Delsarte–Yudin bounds for 34 particles on a circle with the dome-shaped repulsion max(0, 1 − (r/1.1)²)²

N = 34 classical particles lie on the unit circle in ℝ², and r is the chord between two. The energy E sums max(0, 1 − (r/1.1)²)² over all 561 pairs, and E₀ is its minimum. Particles may coincide.

Bounds are rounded outwards (lower ones down, upper ones up). Gaps and the slack on the trial come from the printed bounds, and shares of the slack are rounded so that they add up.

Write max(0, 1 − (r/1.1)²)² as f(t), with t = x·y = 1 − r²/2. For a pair at the angle θ put P_k(t) = cos kθ. By the addition theorem, each structure factor S_k = 1 + (1/17) Σ_pairs P_k(t) is a sum of squares. For h = Σ c_k P_k,
E = 578 c₀ − 17 h(1) + Σ_pairs (f − h) + 17 Σ_(k≥1) c_k S_k,
so E₀ ≥ 578 c₀ − 17 h(1) if h ≤ f and c₁, c₂, … ≥ 0. Numerically f = 0.191 + 0.348 P₁ + 0.260 P₂ + 0.152 P₃ + 0.0599 P₄ + 0.00538 P₅ − 0.0123 P₆ − 0.00829 P₇ + 0.000349 P₈ + … The negative P₆ term rules out h = f.

Linear programs find h, and interval arithmetic proves h ≤ f. The dual optimum (uncertified) gives a particle w partners at each contact point t, and its first negative S_k shows the least degree worth trying next. Up to degree 1 nothing beats h = 0 noticeably.
degree | t (w) with w ≥ 0.01 | f(t) | lower bound | next S_k ≤ −0.002 (k ≤ 34) | seconds
2 | −1 (11.2), 0.469 (21.8) | 0, 0.015 | 5.5 | S₃ = −32 | 0.07
3 | −0.712 (16.8), 0.68 (16.2) | 0, 0.222 | 60.8 | S₄ = −32 | 0.1
4 | −1 (6), −0.454 (11.7), 0.551 (11), 1 (4.2) | 0, 0, 0.066, 1 | 84.61 | S₅ = −6.6 | 0.08
5 | −1 (5.7), −0.5 (11.3), 0.5 (11.3), 1 (4.7) | 0, 0, 0.03, 1 | 85.136 | – | 0.1

The best of 300 descents puts the particles on 6 sites, to within r = 0.02: 4 sites holding 6 and 2 sites holding 5. Pairs of sites lie at t = −1.000 (×2), −0.999 (×1), −0.528 (×2), −0.508 (×2), −0.464 (×2), 0.486 (×3), 0.506 (×2), 0.530 (×1). Its S_k start 0.050, 0.021, 7.7×10⁻⁵, 0.045, 0.44, 34, 0.041, 0.0025. Its verified energy gives 85.136 ≤ E₀ ≤ 85.699. Random positions average 107.22, so the correlation energy (the amount that the upper bound saves) is 21.52. Relative to the correlation energy, the gap is 373% at degree 2, 116% at 3, 5.1% at 4 and 2.6% at 5.

A short certificate is exactly
h = 0.17667 + 0.334 P₁ + 0.2633 P₂ + 0.1566 P₃ + 0.06 P₄ + 0.0094 P₅,
with h ≤ f proved on 18 subintervals. It has h(1) = 0.99997 against f(1) = 1, so E₀ ≥ 85.115. Its slack on the trial is 0.584. From unrounded values, the S_k supply 85.5% of that, including S₁ (49.1%), S₂ (16.4%), S₄ (7.9%) and S₅ (12.1%). The table shares out the rest, assigning the trial's pairs to the nearest local minimum of f − h.
t | P₁, P₂, P₃, P₄, P₅ | f | h | pairs | share of slack
−1 | −1, 1, −1, 1, −1 | 0 | −0.00003 | 96 | 0.8%
−0.497 | −0.497, −0.506, 1, −0.488, −0.515 | 0 | −0.00008 | 192 | 4.6%
0.5 | 0.5, −0.5, −1, −0.5, 0.5 | 0.03012 | 0.03012 | 193 | 8.7%
1 | 1, 1, 1, 1, 1 | 1.00000 | 0.99997 | 80 | 0.4%

The same h gives E₀ ≥ 0.088335N² − 0.499985N for every N.
N | lower | trial's sites × occupancy | upper
32 | 74.455 | 2×6 + 4×5 | 75.051
33 | 79.697 | 3×6 + 3×5 | 80.354
34 | 85.115 | 4×6 + 2×5 | 85.699
35 | 90.710 | 5×6 + 1×5 | 91.096
36 | 96.4827 | 6×6 | 96.5062

Must particles come close? If all pairs have r ≥ r₀, h ≤ f is only needed there, and degree 34 gives E ≥ 85.204 for r₀ = 0.02, E ≥ 85.562 for r₀ = 0.05 and E ≥ 89.40 for r₀ = 0.1. The last exceeds the upper bound, so every ground state has a pair with r < 0.1.